Raising a lower bound one Pauli string at a time: 8 electrons in 9 orbitals of the nitrate ion with its O1–N, N–O3 and N–O4 bonds stretched to 1.65 Å

The nitrate ion (NO₃⁻, SMILES O=[N+]([O-])[O-], with its heavy atoms numbered from the left), with its O1–N, N–O3 and N–O4 bonds stretched from 1.24 to 1.65 Å. We keep 8 electrons in 9 localized RHF/6-31G orbitals, and freeze the other 24. Filled in the mean field: 1 = s(O3), 2 = σ(O1–N), 3 = σ(O3–N–O4), 4 = p(O1). Empty: 5 = σ*(O1–N), 6 = σ*(N–O3), 7 = σ*(N–O4), 8 = outer p(O1), 9 = outer σ(N–O3). Outer orbitals lie beyond the valence shells.

We keep only the states in which each of the orbital pairs (1, 9), (2, 5), (3, 6) and (4, 8) holds one up and one down electron. Orbital 7 stays empty. Each electron is then a qubit, which is 0 in the first orbital of its pair and 1 in the second. Qubits 1, 2, 3 and 4 are the pairs' up electrons, and 5, 6, 7 and 8 their down electrons. Leaving out states can only raise the energy, so a lower bound for these qubits is not one for the whole active space. In Pauli strings, with rounded coefficients in millihartree and without its constant or any very small terms, H is defined as the average of this sum and its image under the exchange of qubits 1 ↔ 5, 2 ↔ 6, 3 ↔ 7 and 4 ↔ 8:
−27 X1 − 1858 Z1 + 128 X2 − 590 Z2 + 109 X3 − 419 Z3 − 163 X4 − 1194 Z4 − 3 X1X2 + 21 Z1X2 − 5 Z1Z2 + 65 X1X3 + 54 X1Z3 + 3 Y1Y3 − 118 Z1X3 − 87 Z1Z3 + 11 Z1X4 − 5 Z1Z4 + 41 X1X5 − 89 X1Z5 + 97 Z1Z5 − 3 X1X6 + 27 Z1X6 − 5 Z1Z6 + 89 X1X7 + 62 X1Z7 − 200 Z1X7 − 123 Z1Z7 + 10 Z1X8 − 4 Z1Z8 − 65 X2X3 − 25 X2Z3 − 5 Y2Y3 + 24 Z2X3 + 7 Z2Z3 − 117 X2X4 + 6 X2Z4 + 2 Y2Y4 + 83 Z2X4 − 8 Z2Z4 + 150 X2X6 − 152 X2Z6 + 52 Z2Z6 − 74 X2X7 − 20 X2Z7 + 18 Z2X7 + 10 Z2Z7 − 130 X2X8 + 15 X2Z8 + 97 Z2X8 − 10 Z2Z8 − 14 X3X4 + 7 X3Z4 − 5 Z3X4 + 3 Z3Z4 + 144 X3X7 + 152 X3Z7 + 54 Z3Z7 − 15 X3X8 + 8 X3Z8 − 5 Z3X8 + 3 Z3Z8 + 141 X4X8 − 28 X4Z8 + 11 Z4Z8

E₀ is the lowest eigenvalue of this H. Its energy is linear in the moments, the expectation values of Pauli strings. As H is real, we can take the state to be real, so that strings with an odd number of Y's have moment zero. We also average the state over the exchange, so that a string and its image have the same moment. Minimizing ⟨H⟩ over all values of the moments that meet a chosen set of necessary conditions is a semidefinite program, and gives a lower bound (the moment or sum-of-squares hierarchy, or bootstrap).

The conditions that we impose are:
- Box bounds: every moment is within ±1.
- The square O†O has ⟨O†O⟩ ≥ 0 for every real combination O of the operators in a chosen basis, so that their moment matrix ⟨A†B⟩ is positive semidefinite. The basis can hold 1 and any string on one or two qubits, times i if it has an odd number of Y's. Products follow from X² = Y² = Z² = 1, XY = iZ, YZ = iX and ZX = iY. A moment enters the program when it first appears in H or in a condition, so a larger basis can bring new unknowns. So we test a candidate on the known part of its matrix, leaving out the operators whose products with it are new moments.

This H is small enough to diagonalize, so we do that first. To make a trial state, we take the main kets of the exact lowest state, and optimize and round their amplitudes. This trial state, which we don't normalize, gives an upper bound. Its kets give the qubits in order, with Z = 1 on 0 and Z = −1 on 1.
ψ = 200|00000000⟩ − 25|01000100⟩ − 24|00100010⟩ − 11|00010001⟩ + 6|01000000⟩ + 6|00000100⟩ + 6|00010100⟩ + 6|01000001⟩ − 5|00100000⟩ + 5|01010000⟩ + 5|00100100⟩ − 5|00000010⟩ + 5|01000010⟩ + 5|00000101⟩ − 4|00101000⟩ − 4|10000010⟩ + 3|01100000⟩ + 3|00000110⟩ + 3|01100110⟩ − 2|10100000⟩ − 2|10001000⟩ − 2|01010100⟩ − 2|00001010⟩ − 2|01000101⟩ + 2|01010101⟩ − |10100010⟩ − |00101010⟩ + |00110011⟩
Its energy is U ≈ −4126.830, and its correlation energy, counted from its first ket, is 56. By the gap we mean U minus the lower bound, and by a gain or loss a rise or fall of the lower bound. We also use E₀ to judge our progress and decide when to stop.

We start with these operators in the basis:
Basis: 1, X1, iY1, Z1, X2, iY2, Z2, X3, iY3, Z3, X4, iY4, Z4, X5, iY5, Z5, X6, iY6, Z6, X7, iY7, Z7, X8, iY8, Z8
The bound is then −4143.61.

At each step we look for single operators or small groups that would rule out the current minimizer, and shortlist them, mainly by cheap estimates that use ψ. We try each candidate by solving again, and keep the one that raises the bound most per operator. Those that we show or work through are picked afterwards: the winner, and a sample that favours large gains and violations. Choices are made before rounding, and ties or very near ties are broken arbitrarily. Gains, losses and computed bounds follow from the rounded gaps, so a very small gain or loss shows as zero. Moments, matrix entries, weights and other diagnostics are each rounded from unrounded values, so they can disagree in the last digits, or show as zero when small. Numbers are computed in floating point unless they are called proved. Proved bounds are rounded outwards, and the windows between them come from the printed numbers, as do percentages. By the minimizer we mean the optimal moments, taken near their analytic centre if they aren't unique.

The dual solution is a certificate: it writes ⟨H⟩ as the bound plus nonnegative terms, such as weighted squares. A term's slack is its value in ψ, so the slacks add up to the gap and show where the bound, or ψ, falls short. In a tight certificate, an operator's square can therefore have a large weight only if the operator nearly annihilates ψ. A certificate's split into squares isn't unique, so squares that we quote in different places can come from different splits. If a square averages to −v at the minimizer, forcing it up to zero should raise the bound by about kv²/2, where k is its stiffness. A new operator often gains more than that, since it allows other squares too. One extra solve gives the stiffness of every square: 1/k = gᵀ(∇²Φ)⁻¹g, where g is the gradient of that average with respect to the independent moments, and Φ = −μ Σ log det is the interior-point solver's barrier, summed over the blocks and scalar inequalities, at the central path's point with μ = gap/200.

Step 1. The gap is 16.78. We try 30 candidates, and show 7.
Terms with most slack, taking at most one from each block: the square of X3 + X7 + 0.69 iY3 + 0.69 iY7 + … with weight 61 has 6.7.
(a) The minimizer has ⟨Z2Z3⟩ = 0.999 (0.93 in ψ) and ⟨Y2Y6⟩ = 0.33 (0.25 in ψ; coefficient 0 in ⟨H⟩). For O = Z6 − 0.9 Z7 + 0.3 iY2X6,
⟨O†O⟩ = 1.9 − 1.8⟨Z2Z3⟩ − 0.6⟨Y2Y6⟩ = 1.900 − 1.798 − 0.198 = −0.096, against 0.071 in ψ.
Adding iY2X6 would bring in 6 new moments, and give the enlarged matrix the lowest eigenvalue −0.15, whose eigenvector's square has stiffness 690, which suggests a gain of 7.8. It gains 7.24.
(b) The minimizer has ⟨Z3Z7⟩ = 0.77 (0.99 in ψ), ⟨Z3⟩ = 0.940, ⟨X3X7⟩ = −0.33 and ⟨Y3Y7⟩ = 0.33. For O = Z3 + Z7 + 0.6 iX3Y7 − 1.7,
⟨O†O⟩ = 5.25 + 2⟨Z3Z7⟩ − 1.2⟨Y3Y7⟩ − 6.8⟨Z3⟩ + 1.2⟨X3X7⟩ = 5.25 + 1.54 − 0.40 − 6.39 − 0.40 = −0.40, against 0.090 in ψ.
Adding iX3Y7 would bring in 6 new moments, and give eigenvalue −0.15 and stiffness 680, so we expect 7.7. It gains 8.07.
Gains from other candidates: Z1Z3 → 0.54; Y2Y6 → 6.98; Z2X6 → 6.74; X3Z7 → 6.15; iY3Z7 → 6.52.
We keep iX3Y7.

Step 2. The gap is 8.71. We try 30 candidates, and show 11.
Terms with most slack: the square of X6 + X2 + 0.71 iY2 + 1.08 + … with weight 61 has 5.9.
(a) The minimizer has ⟨Z2Z6⟩ = 0.76 (0.99 in ψ), ⟨Z2⟩ = 0.939, ⟨X2X6⟩ = −0.32 and ⟨Y2Y6⟩ = 0.33. For O = Z2 + Z6 + 0.6 iX2Y6 − 1.7,
⟨O†O⟩ = 5.25 + 2⟨Z2Z6⟩ − 1.2⟨Y2Y6⟩ − 6.8⟨Z2⟩ + 1.2⟨X2X6⟩ = 5.25 + 1.52 − 0.40 − 6.39 − 0.38 = −0.40, against 0.092 in ψ.
Adding iX2Y6 would bring in 7 new moments, and give eigenvalue −0.15 and stiffness 710, so we expect 8.0. It gains 6.88.
(b) The minimizer has ⟨Z2Z8⟩ = 0.977 (0.958 in ψ). For O = Z6 − 0.9 Z4 + 0.3 iY2X6,
⟨O†O⟩ = 1.9 − 1.8⟨Z2Z8⟩ − 0.6⟨Y2Y6⟩ = 1.900 − 1.759 − 0.198 = −0.057, against 0.026 in ψ.
Adding iY2X6 would bring in 7 new moments, and give eigenvalue −0.15 and stiffness 710, so we expect 8.0. It gains 6.88.
Gains from other candidates: Z2Z4 → 0.05; X2X6 → 6.23; X2Z6 → 6.41; iY2Z6 → 6.49; Z2X6 → 6.41; iZ2Y6 → 6.49; iX4Y8 → 0.30; Z4X8 → 0.35; Z4Z8 → 0.21.
We keep iX2Y6.

Step 3. The gap is 1.825. We try 29 candidates, and show 10.
Terms with most slack: the square of X3 + 0.98 X8 + 0.98 X4 + 0.91 iY3 + … with weight 66 has 0.51.
(a) The minimizer has ⟨Z1Z4⟩ = 0.9958 (0.990 in ψ) and ⟨Y4Y8⟩ = 0.118. For O = Z5 − Z8 − 0.1 iY4X8,
⟨O†O⟩ = 2.01 − 2⟨Z1Z4⟩ − 0.2⟨Y4Y8⟩ = 2.0100 − 1.9916 − 0.0236 = −0.0052, against 0.0083 in ψ.
Adding iY4X8 would bring in 8 new moments, and give eigenvalue −0.017 and stiffness 8700, so we expect 1.3. It gains 0.273.
(b) The minimizer has ⟨Z4Z8⟩ = 0.959 (0.994 in ψ) and ⟨Z4⟩ = 0.9897. For O = iY4 + 0.5 X4 − 0.5 iY4Z8 − 0.1 iY8,
⟨O†O⟩ = 1.51 − 2⟨Z4⟩ − 0.2⟨Y4Y8⟩ + 0.5⟨Z4Z8⟩ = 1.5100 − 1.9794 − 0.0236 + 0.4795 = −0.0135, against 0.0028 in ψ.
Adding iY4Z8 would bring in 8 new moments, and give eigenvalue −0.010 and stiffness 33000, so we expect 1.7. It gains 0.385.
Gains from other candidates: X1Z5 → 0.196; iY1Z5 → 0.203; Z1Z5 → 0.173; iZ2Y6 → 0.174; Z2Z7 → 0.063; X4Z8 → 0.361; Z4X8 → 0.345; Z4X8 and iZ4Y8 → 0.389.
We keep iY4Z8.

Step 4. The gap is 1.440. We try 30 candidates, and show 6.
add | lowest eigenvector of the enlarged matrix | eigenvalue −v | eigenvector's square in ψ | k | kv²/2 | gain
X1Z3, iY1Z3 | 0.5 X1 + 0.5 iY1 − 0.5 X1Z3 − 0.5 iY1Z3 + … | −0.0041 | 0.00003 | 34000 | 0.29 | 0.116
X1Z5 | 0.8 X1 + 0.5 iY1 − 0.3 X1Z5 + 0.05 + … | −0.00081 | 0.00028 | 1200000 | 0.39 | 0.187
iY1Z5 | 0.8 iY1 + 0.5 X1 − 0.3 iY1Z5 − 0.08 + … | −0.00085 | 0.00027 | 1000000 | 0.36 | 0.194
iZ1Y5 | 0.8 iY5 + 0.5 X5 − 0.3 iZ1Y5 − 0.08 + … | −0.00085 | 0.00027 | 1000000 | 0.36 | 0.194
Z2Z7 | 0.5 Z2 + 0.5 Z7 − 0.5 Z2Z7 − 0.5 + … | −0.012 | 0.0033 | 960 | 0.069 | 0.039
Z3Z7 | 0.5 Z3 − 0.5 Z3Z7 + 0.4 Z7 − 0.5 + … | −0.0054 | 0.0023 | 7300 | 0.11 | 0.072
We keep iY1Z5.

Step 5. The gap is 1.246. We try 29 candidates, and show 9.
add | eigenvector | −v | in ψ | k | kv²/2 | gain
X2Z6 | 0.6 X2 − 0.5 iY6 + 0.5 iY2 − 0.2 X2Z6 + … | −0.00086 | 0.0010 | 90000 | 0.033 | 0.062
iY2Z6 | 0.7 iY2 + 0.5 X2 + 0.3 X6 − 0.3 iY2Z6 + … | −0.0023 | 0.0013 | 36000 | 0.10 | 0.127
iZ2Y6 | 0.7 iY6 + 0.5 X6 + 0.3 X2 − 0.3 iZ2Y6 + … | −0.0023 | 0.0014 | 36000 | 0.10 | 0.137
iY2X7 | 0.6 Z7 + 0.5 Z2 − 0.07 iY2X7 − 0.4 + … | −0.0039 | 0.0034 | 5300 | 0.040 | 0.162
Z2Z7 | 0.5 Z2 + 0.5 Z7 − 0.5 Z2Z7 − 0.5 + … | −0.0091 | 0.0033 | 960 | 0.040 | 0.025
iX2Y8, iY4X8, iY6X8 | 0.8 Z8 − 0.5 Z5 − 0.3 Z1 − 0.1 Z3 + … | −0.0052 | 0.0020 | 370 | 0.005 | 0.067
iX3Y6 | 0.7 Z3 + 0.4 Z6 − 0.07 iX3Y6 − 0.3 + … | −0.0036 | 0.0031 | 5200 | 0.034 | 0.202
Z3Z6 | 0.5 Z3 + 0.5 Z6 − 0.5 Z3Z6 − 0.5 + … | −0.0091 | 0.0033 | 960 | 0.040 | 0.025
Z5X8 | 0.7 iY8 + 0.7 Z5X8 − 0.08 iY4 + 0.08 X8 + … | −0.0046 | 0.0014 | 800 | 0.008 | 0.008
We keep iX3Y6.

Step 6. The gap is 1.044. We try 29 candidates, and show 7.
Terms with most slack: the square of X8 + 0.97 iY8 + 0.55 iY1 + 0.54 X1 + … with weight 413 has 0.41.
add | eigenvector | −v | in ψ | k | kv²/2 | gain
iZ1Y4 | 0.7 X4 + 0.6 iZ1Y4 + 0.1 iY4 + 0.08 X8 + … | −0.0034 | 0.0014 | 770 | 0.004 | 0.003
iY2Z6 | 0.7 iY2 + 0.5 X2 + 0.4 X6 − 0.3 iY2Z6 + … | −0.0011 | 0.00081 | 59000 | 0.036 | 0.072
iZ2Y6 | 0.7 iY6 + 0.5 X6 + 0.4 X2 − 0.3 iZ2Y6 + … | −0.0010 | 0.00065 | 70000 | 0.035 | 0.083
X3X6 | 0.4 iY1Z5 + 0.4 iY4Z8 − 0.4 iY1 − 0.3 X3X6 + … | −0.011 | 0.010 | 28 | 0.002 | 0.000
iY3X6 | 0.6 X2 + 0.6 iY2 − 0.2 Z6 + 0.06 iY3X6 + … | −0.00037 | 0.00075 | 13000 | 0.001 | 0.010
Y3Y6 | 0.4 iY4Z8 + 0.4 iY1Z5 − 0.4 iY4 + 0.4 Y3Y6 + … | −0.013 | 0.0089 | 27 | 0.002 | 0.002
iZ4Y8 | 0.5 iY4Z8 − 0.5 iZ4Y8 + 0.5 X4 − 0.5 X8 + … | −0.0013 | 0.00009 | 27000 | 0.023 | 0.005
We keep iZ2Y6. The new certificate has iZ2Y6 in the square of X2 + 0.93 iY2 − 0.13 iZ2Y6 + 0.36 + …, with weight 199.

With 6 operators added, the bound is −4127.791 and the gap is 0.961. We stop here, because little is left to gain in this way.

To see which of the first 5 choices still matter, we take each out of the final basis in turn:
operators | gain when added | loss if removed now
iX3Y7 | 8.07 | 7.58
iX2Y6 | 6.88 | 0.505
iY4Z8 | 0.385 | 0.361
iY1Z5 | 0.194 | 0.188
iX3Y6 | 0.202 | 0.148

The sum-of-squares certificate for the conditions that we chose, rounded to rational numbers and verified in exact arithmetic, proves E₀ ≥ −4127.791. These are some of its main squares:
weight | operator | slack
940 | iY1 + 0.96 X1 − 0.05 Z5 + 0.04 X7 + … | 0.14
595 | X8 + 0.98 iY8 + 0.12 X4 + 0.1 iY4 + … | 0.34
201 | X2 + 0.92 iY2 + 0.31 X6 + 0.38 + … | 0.14
170 | X3 + 0.96 iY3 + 0.56 Z3 − 0.49 Z5 + … | 0.24
25 | iY6 + 0.99 X6 − 0.63 Z2 + 0.74 + … | 0.03
15 | Z3 + 0.64 iY7 + 0.61 X7 − 0.56 + … | 0.05
To see why iY1 and X1 go together, note that iY1|00000000⟩ = −X1|00000000⟩. So this ket of ψ is annihilated by iY1 + X1. Its square averages to 0.002 in ψ, against 1.0 for iY1 alone.
Note that X8|00000000⟩ = −iY8|00000000⟩. So this ket of ψ is annihilated by X8 + iY8. Its square averages to 0.018 in ψ, against 1.0 for X8 alone.
Note that X2|00000000⟩ = −iY2|00000000⟩. So this ket of ψ is annihilated by X2 + iY2. Its square averages to 0.075 in ψ, against 1.0 for X2 alone.

With the trial state, we have proved −4127.791 ≤ E₀ ≤ −4126.829, a window of 0.962, or 1.7% of ψ's correlation energy. Our earlier diagonalization gave E₀ ≈ −4127.534, so the lower bound is off by 0.257 and the upper by 0.705.